A two-dimensional donor near a hard hyperbolic tip

Let r₁ and r₂ be the distances from z = −1 and z = 1 on the axis. An electron is kept to r₁ − r₂ > −1, with ψ = 0 on the boundary and H = −½∇² − 1/r₂, in effective atomic units. Enclose E, the lowest level that is even in y, in the continuum (y, z) plane.

Bounds are rounded outwards (lower ones down, upper ones up), as are the least and greatest ratios before they are added. Gaps come from the printed numbers.

Removing the wall gives E ≥ −2.

With ξ, η = (r₁ ± r₂)/2 and ψ = f(ξ)g(η), 2r₁r₂(H − ε)ψ/ψ = α(ξ) + β(η), where
  αf = (1 − ξ²)f″ − ξf′ − (2εξ² + 2ξ)f,
  βg = (η² − 1)g″ + ηg′ + (2εη² − 2η)g.
For positive f and g that vanish at the wall, min α + min β ≥ 0 proves E ≥ ε, and max α + max β ≤ 0 proves E ≤ ε, since (H − ε)ψ/ψ then has one sign (Barta). Write ε = −p²/2. Put t = (ξ − 1)/(ξ + 1) in f and η = 1 − 1.5t in g, with derivatives in t from now on. The form f = e^(−pξ)(ξ + 1)^σ u(t), with σ = 1/p − 0.5, keeps α bounded. When a quotient's numerator and denominator are expanded in t^j(1 − t)^(n − j), it is a weighted mean of the ratios of their coefficients.

At p = 2.04:
  5202αu = −(5202t − 10404t² + 5202t³)u″ − (2601 − 52954.32t + 7905t²)u′ + (21882.2232 − 26t)u,
  u = 1,
  α = (21882.2232 − 26t)/5202,
  with ratios 21882.2232/5202 ≈ 4.207, 21856.2232/5202 ≈ 4.202.
  15βg = −(20t − 15t²)g″ − (10 − 15t)g′ − (92.424 − 232.272t + 140.454t²)g, and a finite β needs g″(1) = g′(1),
  g = (1 − t)(6 − 12t + 15t² − 13t³ + 9t⁴ − 4t⁵ + t⁶) = 6 − 18t + 27t² − 28t³ + 22t⁴ − 13t⁵ + 5t⁶ − t⁷,
  β = (−374.544 + 792.72t − 906.348t² + 541.04t³ − 658.162t⁴ + 1411.046t⁵ − 1550.598t⁶ + 794.088t⁷ − 140.454t⁸)/[15(6 − 12t + 15t² − 13t³ + 9t⁴ − 4t⁵ + t⁶)],
  with ratios −374.544/90 ≈ −4.162, −2203.632/540 ≈ −4.081, −5844.54/1485 ≈ −3.936, −9224.392/2415 ≈ −3.820, −10021.062/2535 ≈ −3.953, −7167.426/1770 ≈ −4.049, −3291.364/810 ≈ −4.063, −886.818/225 ≈ −3.941, −91.212/30 ≈ −3.040.
Since 4.20 − 4.17 > 0, E ≥ −2.081.

At p = 1.8:
  81αu = −(81t − 162t² + 81t³)u″ − (40.5 − 736.2t + 112.5t²)u′ + (243.99 + 2t)u,
  u = 1,
  α = (243.99 + 2t)/81,
  with ratios 243.99/81 ≈ 3.012, 245.99/81 ≈ 3.037.
  3βg = −(4t − 3t²)g″ − (2 − 3t)g′ − (15.72 − 38.16t + 21.87t²)g,
  g = (1 − t)(11 − 20t + 22t² − 15t³ + 9t⁴ − 5t⁵ + 2t⁶) = 11 − 31t + 42t² − 37t³ + 24t⁴ − 14t⁵ + 7t⁶ − 2t⁷,
  β = (−110.92 + 199.16t − 270.61t² + 248.72t³ − 47.02t⁴ − 75.91t⁵ − 125.07t⁶ + 185.67t⁷ − 43.74t⁸)/[3(11 − 20t + 22t² − 15t³ + 9t⁴ − 5t⁵ + 2t⁶)],
  with ratios −110.92/33 ≈ −3.361, −688.2/204 ≈ −3.374, −1982.25/570 ≈ −3.478, −3404.1/939 ≈ −3.625, −3656.37/1002 ≈ −3.649, −2429.91/711 ≈ −3.418, −1130.27/327 ≈ −3.456, −353.58/90 ≈ −3.929, −39.72/12 ≈ −3.310.
Since 3.04 − 3.31 < 0, E ≤ −1.620.

Polynomials fitted to flatten α and β do better, and are checked exactly. Numerical solutions guide the fits and each ε. The ranges are taken at ε ≈ E, and gaps are relative to the free level's binding 2. Degree 2 was dropped as too coarse.
degree | range of α | range of β | lower | upper | relative gap | seconds
3 | 2.3e-7 | 1.9 | −3.0 | −0.6 | 1.2 | 0.1
4 | 2.4e-8 | 1.6 | −3.4 | −1.1 | 1.2 | 0.2
6 | 3.5e-10 | 0.18 | −2.08 | −1.88 | 0.10 | 0.1
8 | 7.4e-12 | 0.021 | −1.996 | −1.973 | 0.012 | 0.1
11 | 3.6e-14 | 9.0e-4 | −1.98574 | −1.98480 | 4.7e-4 | 0.2
15 | 4.0e-15 | 1.3e-5 | −1.985287 | −1.985273 | 7.0e-6 | 0.2
20 | 4.0e-15 | 6.1e-8 | −1.985280151 | −1.985280086 | 3.3e-8 | 0.3
α and β approach the separation constants 3.962 and −3.962 (uncertified).

Scaling the wall and both foci together:
nucleus's z | lower | upper
0.7 | −1.9211 | −1.9210
0.9 | −1.9743 | −1.9742
1 | −1.9853 | −1.9852
1.4 | −1.9985 | −1.9984